Three-index conditions on a few orbitals: NF⁺, (7e, 6o)

The bond length is set to 1.17 Å. H is the Coulomb Hamiltonian of 7 electrons in the 6 natural orbitals of a ²B₂ CASSCF/cc-pVDZ solution, with 4 inner orbitals (4 a₁) kept full. This finite model is defined by its integrals in double precision, and its lower bounds say nothing about the continuum.

Orbitals (C2v labels; main atomic weights):
1 (b₂): π; F 2p 85%, N 2p 14%
2 (a₁): σ; F 2p 62%, N 2p 35%
3 (b₁): π; F 2p 79%, N 2p 20%
4 (b₂): π*; N 2p 86%, F 2p 14%
5 (b₁): π*; N 2p 71%, F 2p 18%, non-valence 11%
6 (a₁): σ*; N 2p 46%, F 2p 24%, non-valence 10%

The determinant Φ with occupations |222100⟩ and unpaired spins up lies at −153.3240 hartree. E is H's lowest doublet eigenvalue, in millihartree (mEh) from there, and −E will be called the correlation energy. On which orbitals must T1 and T2′ be imposed to mend the DQG lower bound?

Energy bounds are rounded outwards (lower ones down, upper ones up). The gaps and percentages that follow come from the printed numbers.

⟨H⟩ is linear in the one- and two-electron density matrices (the moments), so its minimum under conditions that every state obeys is a lower bound, here certified in interval arithmetic. The minimizing moments are called the optimum. With annihilators a, occupations n = a†a and their total N, ⟨B†B⟩ ≥ 0 for any linear combination B of monomials aa (D), a†a† (Q) or a†a (G). For aaa (T1) or a†aa (T2), the three-electron terms cancel in ⟨B†B + BB†⟩ ≥ 0. T2′ is ⟨B†B + CC†⟩ ≥ 0, where C is of type a†aa and B adds single annihilators to it. With S_z = S = 1/2, the sum rules are ⟨X(N↑ − 4)⟩ = ⟨X(N↓ − 3)⟩ = ⟨XS₊⟩ = 0 for X = 1 or a†a.

Full CI (54 ²B₂ functions) gives a state Ψ with the leading weights |222100⟩ 0.953, |220120⟩ 0.013, |211111⟩ 0.013, |121210⟩ 0.0077, |202102⟩ 0.0058, |112201⟩ 0.0044 and occupations 1.986, 1.969, 1.949, 1.013, 0.051, 0.032. Ψ proves E ≤ −110.852 and is numerically exact, so a lower bound's gap to that is its own slack. DQG gives E ≥ −114.19 in 0.4 s, a gap of 3.338 mEh, or 3.0% of the correlation energy.

Restricted to k orbitals, T1 and T2′ are matrices with one row for each operator, or C(2k,3) + 2k C(2k,2) + 2k rows. The DQG optimum, with (uncertified) occupations 1.984, 1.966, 1.945, 1.013, 0.057, 0.034, violates them by over 10⁻⁵ on 3 of the 15 pairs, 12 of the 20 triples and 15 of the 15 quadruples of orbitals. An eigenvalue is the least value of a condition's mean square over B with coefficients of norm 1. Each line below adds the conditions on one of the most violated sets to DQG, or on all sets of a size at once, as separate matrices.
orbitals | rows | lowest eigenvalue | E ≥ | DQG gap closed
{3,5} | 32 | −0.00048 | −114.19 | 0%
{2,6} | 32 | −0.00047 | −114.18 | 0.3%
{3,5,6} | 116 | −0.00076 | −114.18 | 0.3%
{1,2,6} | 116 | −0.00076 | −114.14 | 1.5%
{1,3,5} | 116 | −0.00067 | −114.18 | 0.3%
{2,3,5,6} | 288 | −0.0021 | −113.74 | 13%
{1,3,4,5} | 288 | −0.0013 | −113.95 | 7.2%
{1,2,4,6} | 288 | −0.0011 | −113.88 | 9.3%
{1,3,5,6} | 288 | −0.00088 | −114.18 | 0.3%
all pairs | 480 | – | −114.17 | 0.6%
all triples | 2320 | – | −114.03 | 4.8%
all quadruples | 4320 | – | −113.41 | 23%

Now grow the best of those quadruples, 2 [σ], 3 [π], 5 [π*] and 6 [σ*], by adding each time the orbital that exposes the lowest eigenvalue. The DQG optimum violates T1 on the set. For B = a₅↓a₅↑a₃↓ (braces are anticommutators), {B†, B} = n₃↓n₅↑n₅↓ + (1−n₃↓)(1−n₅↑)(1−n₅↓) = 1 − n₃↓ − n₅↑ − n₅↓ + n₃↓n₅↑ + n₃↓n₅↓ + n₅↑n₅↓ has the mean 0.0005 in Ψ, but −0.0005 in that optimum.
The DQG optimum violates T2′ on the set. Take B₁ = a†₂↓a₆↑a₃↑, B₂ = a†₆↓a₆↑a₅↑ and B₃ = a†₃↓a₆↑a₂↑.
rounded mean of | Ψ | DQG
{B₁†, B₁} = (1−n₂↓)n₃↑n₆↑ + n₂↓(1−n₃↑)(1−n₆↑) = n₂↓ − n₂↓n₃↑ − n₂↓n₆↑ + n₃↑n₆↑ | 0.0247 | 0.0275
{B₂†, B₂} = n₅↑n₆↑(1−n₆↓) + (1−n₅↑)(1−n₆↑)n₆↓ | 0.0064 | 0.0058
{B₃†, B₃} = n₂↑(1−n₃↓)n₆↑ + (1−n₂↑)n₃↓(1−n₆↑) | 0.0003 | 0.0006
{B₁†, B₂} = [n₆↑ + (1−n₆↑)]a†₃↑a†₆↓a₅↑a₂↓ = a†₃↑a†₆↓a₅↑a₂↓ | 0.0120 | 0.0129
{B₁†, B₃} = −[n₆↑ + (1−n₆↑)]a†₃↑a†₃↓a₂↓a₂↑ = −a†₃↑a†₃↓a₂↓a₂↑ | −0.0024 | −0.0021
{B₂†, B₃} = [n₆↑ + (1−n₆↑)]a†₃↓a†₅↑a₆↓a₂↑ = a†₃↓a†₅↑a₆↓a₂↑ | −0.0012 | −0.0020
For B = B₁ − 2B₂ − 2B₃, the last column gives ⟨B†B + BB†⟩ = 0.0275 + 4×0.0058 + 4×0.0006 − 4×0.0129 + 4×0.0021 − 8×0.0020 = −0.0061, against 0.0035 in Ψ. With 288 rows on {2,3,5,6} (0.3 s), E ≥ −113.74: 13% of the DQG gap is closed.

Adding orbital 1 or 4 would expose an eigenvalue of −0.00039 or −0.00051, so 4 [π*] is next. The previous optimum violates T1 on the enlarged set. Take B₁ = a₅↓a₄↓a₃↓ and B₂ = a₆↓a₄↓a₂↓.
rounded mean of | Ψ | optimum
{B₁†, B₁} = n₃↓n₄↓n₅↓ + (1−n₃↓)(1−n₄↓)(1−n₅↓) = 1 − n₃↓ − n₄↓ − n₅↓ + n₃↓n₄↓ + n₃↓n₅↓ + n₄↓n₅↓ | 0.000453 | 0.000578
{B₂†, B₂} = n₂↓n₄↓n₆↓ + (1−n₂↓)(1−n₄↓)(1−n₆↓) | 0.000366 | 0.000285
{B₁†, B₂} = [n₄↓ + (1−n₄↓)]a†₃↓a†₅↓a₆↓a₂↓ = a†₃↓a†₅↓a₆↓a₂↓ | 0.000398 | 0.000438
In the last column the cross term's size exceeds the Cauchy–Schwarz limit √(0.000578×0.000285) = 0.000406. For B = 2B₁ − 3B₂, ⟨B†B + BB†⟩ = 4×0.000578 + 9×0.000285 − 12×0.000438 = −0.000379, against 0.000330 in Ψ.
The previous optimum violates T2′ on the enlarged set. Take B₁ = a†₆↓a₄↑a₃↑, B₂ = a†₆↓a₅↑a₄↑ and B₃ = a†₂↓a₅↑a₄↑.
rounded mean of | Ψ | optimum
{B₁†, B₁} = n₃↑n₄↑(1−n₆↓) + (1−n₃↑)(1−n₄↑)n₆↓ = n₆↓ + n₃↑n₄↑ − n₃↑n₆↓ − n₄↑n₆↓ | 0.96267 | 0.96015
{B₂†, B₂} = n₄↑n₅↑(1−n₆↓) + (1−n₄↑)(1−n₅↑)n₆↓ | 0.02141 | 0.02254
{B₃†, B₃} = (1−n₂↓)n₄↑n₅↑ + n₂↓(1−n₄↑)(1−n₅↑) | 0.00493 | 0.00468
{B₁†, B₂} = −[n₄↑(1−n₆↓) − (1−n₄↑)n₆↓]a†₃↑a₅↑ = −(n₄↑ − n₆↓)a†₃↑a₅↑ | −0.01380 | −0.01436
{B₁†, B₃} = −[n₄↑ + (1−n₄↑)]a†₂↓a†₃↑a₆↓a₅↑ = −a†₂↓a†₃↑a₆↓a₅↑ | 0.06358 | 0.06720
{B₂†, B₃} = −[n₄↑n₅↑ − (1−n₄↑)(1−n₅↑)]a†₂↓a₆↓ = (1 − n₄↑ − n₅↑)a†₂↓a₆↓ | −0.00311 | −0.00327
For B = B₁ − B₂ − 13B₃, the last column gives ⟨B†B + BB†⟩ = 0.96015 + 0.02254 + 169×0.00468 + 2×0.01436 − 26×0.06720 − 26×0.00327 = −0.02989, against 0.11091 in Ψ. With 580 rows on {2,3,4,5,6} (0.5 s), E ≥ −113.64: 16% of the DQG gap is closed.

Orbital 1 [π] comes last. The previous optimum violates T1 on the enlarged set. Take B₁ = a₅↓a₂↓a₁↓, B₂ = a₆↓a₃↓a₁↓ and B₃ = a₄↓a₃↓a₂↓.
rounded mean of | Ψ | optimum
{B₁†, B₁} = n₁↓n₂↓n₅↓ + (1−n₁↓)(1−n₂↓)(1−n₅↓) = 1 − n₁↓ − n₂↓ − n₅↓ + n₁↓n₂↓ + n₁↓n₅↓ + n₂↓n₅↓ | 0.01888 | 0.02058
{B₂†, B₂} = n₁↓n₃↓n₆↓ + (1−n₁↓)(1−n₃↓)(1−n₆↓) | 0.01339 | 0.01472
{B₃†, B₃} = n₂↓n₃↓n₄↓ + (1−n₂↓)(1−n₃↓)(1−n₄↓) | 0.01012 | 0.00953
{B₁†, B₂} = [n₁↓ + (1−n₁↓)]a†₂↓a†₅↓a₆↓a₃↓ = a†₂↓a†₅↓a₆↓a₃↓ | 0.01452 | 0.01591
{B₁†, B₃} = −[n₂↓ + (1−n₂↓)]a†₁↓a†₅↓a₄↓a₃↓ = −a†₁↓a†₅↓a₄↓a₃↓ | −0.01326 | −0.01404
{B₂†, B₃} = [n₃↓ + (1−n₃↓)]a†₁↓a†₆↓a₄↓a₂↓ = a†₁↓a†₆↓a₄↓a₂↓ | −0.01124 | −0.01192
For B = B₁ + B₂ + 3B₃, the last column gives ⟨B†B + BB†⟩ = 0.02058 + 0.01472 + 9×0.00953 + 2×0.01591 − 6×0.01404 − 6×0.01192 = −0.00287, against 0.00539 in Ψ.
The previous optimum violates T2′ on the enlarged set. Take B₁ = a†₁↑a₄↓a₃↓, B₂ = a†₁↑a₅↓a₁↓ and B₃ = a†₃↑a₄↓a₁↓.
rounded mean of | Ψ | optimum
{B₁†, B₁} = (1−n₁↑)n₃↓n₄↓ + n₁↑(1−n₃↓)(1−n₄↓) = n₁↑ − n₁↑n₃↓ − n₁↑n₄↓ + n₃↓n₄↓ | 0.02021 | 0.02118
{B₂†, B₂} = (1−n₁↑)n₁↓n₅↓ + n₁↑(1−n₁↓)(1−n₅↓) | 0.00935 | 0.00940
{B₃†, B₃} = n₁↓(1−n₃↑)n₄↓ + (1−n₁↓)n₃↑(1−n₄↓) | 0.00040 | 0.00029
{B₁†, B₂} = [(1−n₁↑) + n₁↑]a†₃↓a†₄↓a₅↓a₁↓ = a†₃↓a†₄↓a₅↓a₁↓ | 0.01326 | 0.01404
{B₁†, B₃} = −[n₄↓ + (1−n₄↓)]a†₃↑a†₃↓a₁↓a₁↑ = −a†₃↑a†₃↓a₁↓a₁↑ | −0.00152 | −0.00209
{B₂†, B₃} = −[n₁↓ + (1−n₁↓)]a†₃↑a†₅↓a₄↓a₁↑ = −a†₃↑a†₅↓a₄↓a₁↑ | −0.00079 | −0.00102
For B = 2B₁ − 3B₂ + 3B₃, the last column gives ⟨B†B + BB†⟩ = 4×0.02118 + 9×0.00940 + 9×0.00029 − 12×0.01404 − 12×0.00209 + 18×0.00102 = −0.00327, against 0.00545 in Ψ. With 1,024 rows on {1,2,3,4,5,6} (1.2 s), E ≥ −111.301: 87% of the DQG gap is closed, and 0.449 mEh (0.41% of the correlation energy) is left.

Leaving one orbital out loses part of the full gain, from DQG to T1 and T2′ on all orbitals:
orbital | occupation in Ψ | E ≥ | share of the full gain lost
1 [π] | 1.986 | −113.64 | 81%
2 [σ] | 1.969 | −113.78 | 86%
3 [π] | 1.949 | −113.57 | 79%
4 [π*] | 1.013 | −113.46 | 75%
5 [π*] | 0.051 | −113.61 | 80%
6 [σ*] | 0.032 | −113.86 | 89%